Symmetry sectors of the Hubbard model on a tetrahedron

The bonds ⟨ij⟩ are 1–2, 1–3, 1–4, 2–3, 2–4, 3–4. N electrons hop with amplitude −t, and a doubly occupied site costs U. Enclose the lowest eigenvalue E₀, and find its symmetry, for
  (a) N = 2; t = 1; U = −2
  (b) N = 2; t = 1; U = 1
  (c) N = 2; t = 1; U = 3

The distance from E₀ to the levels of any other sector is rounded down.

(a) Label an empty site 0 and a full one 2, and order the creation operators by site, ↑ before ↓. A symmetry relabels them, and reordering gives a sign. Take Sᶻ = 0, which every multiplet has. Split the 16 states by their signs under the site swap (1 2)(3 4), the site swap (1 3)(2 4) and ↑ ↔ ↓. In a sector, the amplitudes of a few configurations fix the rest, and each row below gives Hψ at one of them. Sector (+ + +) is empty.

Sector (+ + −), on 2000, ↑↓00, ↑0↓0, ↑00↓: [[−2, −2, −2, −2], [−2, 0, −2, −2], [−2, −2, 0, −2], [−2, −2, −2, 0]]. Its characteristic polynomial is x⁴ + 2x³ − 24x² + 40x − 16 = (x − 2)²(x² + 6x − 4). The lowest root is −3 − √13 ≈ −6.6056.

Sector (+ − +), on ↑0↓0, ↑00↓: [[0, −2], [−2, 0]]. Each diagonal entry, less the sizes of the rest of its row, gives the start of a Gershgorin disc: −2, −2. So no level is below −2.

Sector (+ − −), on 2000, ↑↓00: [[−2, −2], [−2, 0]]. Gershgorin's discs start at −4, −2. So no level is below −4.

Sector (− + +), on ↑↓00, ↑00↓: [[0, −2], [−2, 0]]. Gershgorin's discs start at −2, −2. So no level is below −2.

Sector (− + −), on 2000, ↑0↓0: [[−2, −2], [−2, 0]]. Gershgorin's discs start at −4, −2. So no level is below −4.

Sector (− − +), on ↑↓00, ↑0↓0: [[0, −2], [−2, 0]]. Gershgorin's discs start at −2, −2. So no level is below −2.

Sector (− − −), on 2000, ↑00↓: [[−2, −2], [−2, 0]]. Gershgorin's discs start at −4, −2. So no level is below −4.

So E₀ = −3 − √13 ≈ −6.6056, in sector (+ + −). Every level of the other sectors is at least 2.60 higher. Under ↑ ↔ ↓, total spin S has the sign (−1)^(N/2 − S), and only S = 0 and 1 occur. The spin is 0.

(b) Split the 16 states by their signs under the site swap (1 2)(3 4), the site swap (1 3)(2 4) and ↑ ↔ ↓. Sector (+ + +) is empty.

Sector (+ + −), on 2000, ↑↓00, ↑0↓0, ↑00↓: [[1, −2, −2, −2], [−2, 0, −2, −2], [−2, −2, 0, −2], [−2, −2, −2, 0]]. Its polynomial is x⁴ − x³ − 24x² + 76x − 64 = (x − 2)²(x² + 3x − 16). The lowest root is −3/2 − √73/2 ≈ −5.7720.

Sector (+ − +), on ↑0↓0, ↑00↓: [[0, −2], [−2, 0]]. Gershgorin's discs start at −2, −2. So no level is below −2.

Sector (+ − −), on 2000, ↑↓00: [[1, −2], [−2, 0]]. Gershgorin's discs start at −1, −2. So no level is below −2.

Sector (− + +), on ↑↓00, ↑00↓: [[0, −2], [−2, 0]]. Gershgorin's discs start at −2, −2. So no level is below −2.

Sector (− + −), on 2000, ↑0↓0: [[1, −2], [−2, 0]]. Gershgorin's discs start at −1, −2. So no level is below −2.

Sector (− − +), on ↑↓00, ↑0↓0: [[0, −2], [−2, 0]]. Gershgorin's discs start at −2, −2. So no level is below −2.

Sector (− − −), on 2000, ↑00↓: [[1, −2], [−2, 0]]. Gershgorin's discs start at −1, −2. So no level is below −2.

So E₀ = −3/2 − √73/2 ≈ −5.7720, in sector (+ + −). Every level of the other sectors is at least 3.77 higher. The spin is 0.

(c) Split the 16 states by their signs under the site swap (1 2)(3 4), the site swap (1 3)(2 4) and ↑ ↔ ↓. Sector (+ + +) is empty.

Sector (+ + −), on 2000, ↑↓00, ↑0↓0, ↑00↓: [[3, −2, −2, −2], [−2, 0, −2, −2], [−2, −2, 0, −2], [−2, −2, −2, 0]]. Its polynomial is x⁴ − 3x³ − 24x² + 100x − 96 = (x − 2)²(x² + x − 24). The lowest root is −1/2 − √97/2 ≈ −5.4244.

Sector (+ − +), on ↑0↓0, ↑00↓: [[0, −2], [−2, 0]]. Gershgorin's discs start at −2, −2. So no level is below −2.

Sector (+ − −), on 2000, ↑↓00: [[3, −2], [−2, 0]]. Gershgorin's discs start at 1, −2. So no level is below −2.

Sector (− + +), on ↑↓00, ↑00↓: [[0, −2], [−2, 0]]. Gershgorin's discs start at −2, −2. So no level is below −2.

Sector (− + −), on 2000, ↑0↓0: [[3, −2], [−2, 0]]. Gershgorin's discs start at 1, −2. So no level is below −2.

Sector (− − +), on ↑↓00, ↑0↓0: [[0, −2], [−2, 0]]. Gershgorin's discs start at −2, −2. So no level is below −2.

Sector (− − −), on 2000, ↑00↓: [[3, −2], [−2, 0]]. Gershgorin's discs start at 1, −2. So no level is below −2.

So E₀ = −1/2 − √97/2 ≈ −5.4244, in sector (+ + −). Every level of the other sectors is at least 3.42 higher. The spin is 0.